Bose–Hubbard model on the triangular bilayer at filling 1/4

Each site of the infinite triangular bilayer (one layer directly above the other) holds any number of bosons, n = b†b. A site has 6 in-plane bonds and 1 interlayer bond.
H = −Σ_in-plane K_ij − ½ Σ_interlayer K_ij + Σ u_i, with K_ij = b_i†b_j + h.c. and u = 3n(n − 1).
Bound e, the lowest energy per site at mean density ⟨n⟩ = 1/4.

Bounds and percentage ranges are rounded outwards (lower ends down, upper ends up). Gaps and other percentages come from the printed numbers.

Anderson's bound writes H as a sum of overlapping cluster Hamiltonians h, each at least its lowest level. A chemical potential handles the density: replacing u by v = u + 6.5n shifts e by 1.625. Each h conserves N = Σ n, so small N can be diagonalized (levels at or near the minimum are rounded down, to certified floors). For the tail of large N, h is bounded by a sum of one-site floors, since ±K_ij ≤ n_i + n_j.
An in-plane bond has h = −K₁₂ + (2/13)(v₁ + v₂). On |1, 1⟩, |2, 0⟩ (symmetrized) it is [2, −2; −2, 38/13]. For N = 0…2 the lowest levels are 0, −0.0001, 0.409. For whole n the floor is (6/13)n² − (6/13)n ≥ 0 on each end, so h ≥ 0 for all N.
An interlayer bond has 1/2 times the h of an in-plane bond.
So e ≥ −1.625 + 3 × (−0.0001) + 1/2 × (−0.0001) ≥ −1.626.

For the star of bonds around a site, let h be 0.55u + 2.94n at the centre, plus the mean of 0.42u + 2.75n − 3K over its 6 in-plane neighbours, plus 0.03u + 0.23n − 0.25K for its interlayer neighbour. For N = 0…5 the lowest levels are 0, −0.075, −0.0766, −0.017, 0.096, 0.261, and none is below 0.476 from there to N = 10. For whole n the floor is 1.65n² − 1.96n ≥ 0.3n − 0.61 on the centre, 0.21n² − (151/600)n ≥ 0.3n − 41/120 on each of 6 tips and 0.09n² − 0.11n ≥ 0.3n − 0.46 on one tip, so h ≥ 0.3N − 3.12, which is at least 0.18 from N = 11 on. The stars add up to H with u replaced by u + 5.92n, so e ≥ −1.48 − 0.0766 ≥ −1.557.

Trial states bound e from above. The best Gutzwiller product of one-site states that was found has probabilities P(0), P(1), … ≈ 0.765, 0.220, 0.015, <0.001, … with |⟨b⟩| = 0.49. From its unrounded amplitudes, on-site energy 0.0934 and hopping −1.5867 give e ≤ −1.493. Products of clusters of 2 sites, holding 1/6 of the in-plane bonds, give −1.494. Those of 3 sites, holding 1/3 of the in-plane bonds, give −1.495. Those of 4 sites, holding 5/12 of the in-plane bonds, give −1.495.

In the table, a cluster's bonds first have equal weights within a class, each with its share of its ends. Then each u, n and bond gets its own weight. The chemical potential is optimized for every entry. Sectors up to the listed N (lower for a row's smaller clusters) are certified one by one, on symmetric states, which hold the lowest level by Perron–Frobenius. A star's rim is the bonds among its tips. Gaps from the reweighted bounds to −1.495 are relative to T = 1.59, the size of the hopping energy in the cluster product.
clusters | sites | N ≤ | states in the largest sector | e ≥ (equal) | e ≥ (reweighted) | gap | seconds
bonds | 2, 2 | 24 | 13 | −1.626 | −1.626 | 8.2% | 0.1
triangles + interlayer bonds | 3, 2 | 4 | 4 | −1.626 | −1.626 | 8.2% | 0.03
two triangles on one bond + interlayer bonds | 4, 2 | 5 | 20 | −1.626 | −1.626 | 8.2% | 0.05
stars | 8 | 10 | 398 | −1.557 | −1.557 | 3.9% | 0.3
stars with their rims | 8 | 10 | 1963 | −1.559 | −1.557 | 3.9% | 0.7

Once averaged over the lattice's symmetries, a state has the same ⟨n⟩, ⟨u⟩ and ⟨K⟩ throughout each class, and reweighting exploits that. The optimum of the equally weighted stars with their rims has these uncertified averages:
part | averages | its best share of the class's u or K
α: 1 site of degree 7 | ⟨n⟩ = 0.25, ⟨u⟩ = 0.051 | 0.52
β: 6 sites of degree 3 | ⟨n⟩ = 0.25, ⟨u⟩ = 0.045 | 0.45
γ: 1 site of degree 1 | ⟨n⟩ = 0.25, ⟨u⟩ = 0.040 | 0.03
6 in-plane bonds α–β | ⟨K⟩ = 0.49 | 0.95
1 interlayer bond α–γ | ⟨K⟩ = 0.49 | 1.00
6 in-plane bonds β–β | ⟨K⟩ = 0.50 | 0.05
After reweighting, ⟨u⟩ = 0.049 on sites, ⟨K⟩ = 0.49 on in-plane bonds and ⟨K⟩ = 0.49 on interlayer bonds. Leaving the weights of n, of u or of the bonds unoptimized gives −1.559, −1.559 or −1.559. With all weights free, also making equivalent sites agree on every P(n) up to n = 4 adds nothing visible. At the reweighted optimum (−1.557) the 8-site cluster has N = 2, and P(n) ≈ 0.758, 0.234, 0.008, <0.001, … on a site of degree 7, against 0.765, 0.221, 0.014, <0.001, … in the cluster product. Thus −1.557 ≤ e ≤ −1.495, and the Gutzwiller bound is too high by 0.12% to 4.1% of T.

With the hopping scaled by s, using reweighted stars with their rims:
s | e ≥ | Gutzwiller e ≤ | its largest |⟨b⟩|
1/4 | −0.370 | −0.337 | 0.47
1/2 | −0.760 | −0.710 | 0.49
3/4 | −1.157 | −1.098 | 0.49
5/4 | −1.959 | −1.891 | 0.50
3/2 | −2.363 | −2.291 | 0.50
2 | −3.171 | −3.095 | 0.50
As e is concave in s, the true hopping energy at s = 1 is at least (−3.171 + 1.495)/1 = −1.676 and at most (−1.495 + 0.37)/0.75 = −1.5.